The best shape of cluster for the ionic Hubbard model on the diamond lattice at n = 1/3

Spin-½ electrons move on an infinite three-dimensional lattice with sites A and B in each cell. Each cell's bonds, with the far end's cell offset in brackets, are A–B, B–A(1,0,0), B–A(0,1,0), B–A(0,0,1). Each site has four bonds.

  H = −Σ_bonds t T_ij + Σ_sites [U d_i + ε n_i],

with T_ij = Σ_σ (c†_iσ c_jσ + h.c.), n_i = n_i↑ + n_i↓ and d_i = n_i↑ n_i↓. Here t = 1 and U = 12; ε = 1 on A; ε = −1 on B. There are n = 1/3 electrons per site, or 2/3 per cell, and e is the ground-state energy per site.

Which of these clusters of five sites gives the highest lower bound on e? Sites are named by position, so B100 is site B of cell (1,0,0).
  (a) A010 B010 A011 B100 A110
  (b) B000 A001 B001 A010 B010
  (c) A001 B001 A010 B010 A011
  (d) A011 B011 B101 B110 A111
  (e) A000 B000 A001 A010 A100
  (f) B011 B101 B110 A111 B111

Bounds are rounded outwards (lower ones down, upper ones up). Gaps come from the printed numbers.

Averaging a ground state over the lattice's symmetries keeps its energy and gives equivalent terms equal means. So if a cluster operator h has the same total coefficient, for each type of term, as one cell of H − μ Σ n_i, then 2e − (2/3)μ = ⟨h⟩, which is at least the lowest level λ of h over all sectors of particle number and Sᶻ. Each bound has its own best μ, and a cluster's means refer to a mixture of the lowest states of h with the right density. A cell has four bonds, so with the sites numbered as listed, equal weights are:
cluster | bonds | shape | weight of a bond | of a site (A, B)
(a) | 12 23 25 45 | tree | 1 | 1/3, 1/2
(b) | 12 14 23 45 | path | 1 | 1/2, 1/3
(c) | 12 25 34 45 | path | 1 | 1/3, 1/2
(d) | 12 25 35 45 | tree | 1 | 1/2, 1/3
(e) | 12 23 24 25 | star | 1 | 1/4, 1
(f) | 14 24 34 45 | star | 1 | 1, 1/4

Upper bounds come from trial states. Uncorrelated sites, filled at random so as to minimize just the on-site terms, have energy −1/3. A Hartree–Fock state (local spins up to 0.24, a net spin of 0.17 per site) gives e ≤ −0.8314. Separate rods holding 3/4 of the bonds, in matrix-product states of bond dimension 50, give e ≤ −0.7663. A gap is the distance from a lower bound to −0.8314, relative to the energy −1/3 + 0.8314 ≈ 0.4981 gained over the uncorrelated sites.

Each bound is at its best μ. N lists the particle numbers in one optimal mixture, with uncertified probabilities.
cluster | equal weights | optimized weights | gap | N | seconds
(a) | −1.3397 | −1.2455 | 83% | 1 (0.42), 2 (0.58) | 0.1
(b) | −1.2789 | −1.2537 | 85% | 1 (0.25), 2 (0.75) | 0.1
(c) | −1.3068 | −1.2541 | 85% | 1 (0.42), 2 (0.58) | 0.1
(d) | −1.3542 | −1.2349 | 81% | 1 (0.25), 2 (0.75) | 0.1
(e) | −1.2496 | −1.2496 | 84% | 1 (0.71), 2 (0.29) | <0.1
(f) | −1.2265 | −1.2265 | 79% | 1 (0.08), 2 (0.92) | 0.1

Cluster (f) is best either way. Reweighting helps (d) most, by 0.1193.

The weights of (c), at μ = −3, round to
  h = −1.09(T_12 + T_34)/2 − 2.91(T_25 + T_45)/2 + 2.74(d_1 + d_3)/2 + 9.26 d_5 + 12(d_2 + d_4)/2 + 1.04(n_1 + n_3)/2 + 2.96 n_5 + 2(n_2 + n_4)/2.
With 0, 1, 2, … electrons the lowest levels are about 0.00, −0.509, −0.507, −0.02, 0.80, 2.69, 4.78, 7.97, 14.51, 23.06, 36.00. The proved minimum gives e ≥ [−0.5092 − 3 × 2/3]/2 = −1.2546. A separate certificate, not shown, has less rounded coefficients, and its own minimum over all particle numbers gives −1.2541.

The weights of (d), at μ = −3.03, round to
  h = −0.39 T_12 − 1.43 T_25 − 2.18(T_35 + T_45)/2 + 0.71 d_1 + 11.29 d_5 + 5.46 d_2 + 6.54(d_3 + d_4)/2 + 0.4 n_1 + 3.63 n_5 + 0.94 n_2 + 1.09(n_3 + n_4)/2.
The levels are about 0.00, −0.449, −0.450, −0.03, 0.71, 2.07, 4.61, 8.27, 13.00, 20.77, 36.12. The proved minimum gives e ≥ [−0.4499 − 3.03 × 2/3]/2 ≥ −1.2350. A separate certificate with less rounded coefficients gives −1.2349.

For (f) the weights, at μ = −3.16, round to
  h = −4(T_14 + T_24 + T_34 + T_45)/4 + 12 d_4 + 12(d_1 + d_2 + d_3 + d_5)/4 + 4.16 n_4 + 2.16(n_1 + n_2 + n_3 + n_5)/4.
The levels are about 0.00, −0.347, −0.346, 0.37, 1.06, 3.28, 6.69, 10.12, 13.56, 20.17, 36.64. The proved minimum gives e ≥ [−0.3475 − 3.16 × 2/3]/2 ≥ −1.2271. A separate certificate with less rounded coefficients gives −1.2265.

The gap 0.3951 of (f) splits among the terms of H by the difference of their uncertified means:
term | coefficient per site | mean in the bound | in the best trial state | part of the gap
T_ij | −2 | 0.60070 | 0.34543 | 0.5105
d_i on A | 6 | 0.00425 | 0.00000 | −0.0255
d_i on B | 6 | 0.00579 | 0.00000 | −0.0347
n_i on A | 0.5 | 0.24805 | 0.19274 | −0.0277
n_i on B | −0.5 | 0.41861 | 0.47393 | −0.0277
These approximate parts add up to 0.3949.

Two shapes can share H, each adding its own λ. Pairing (f) with (a), (b), (c), (d) or (e) gains nothing at this precision.

Result: −1.2265 ≤ e ≤ −0.8314, a gap of 79%. The lower bound comes from the separate certificate for cluster (f).

With U tripled, the optimized bounds become (a) −1.2085, (b) −1.2226, (c) −1.2227, (d) −1.1889, (e) −1.2208 and (f) −1.1726, so the lead is unchanged.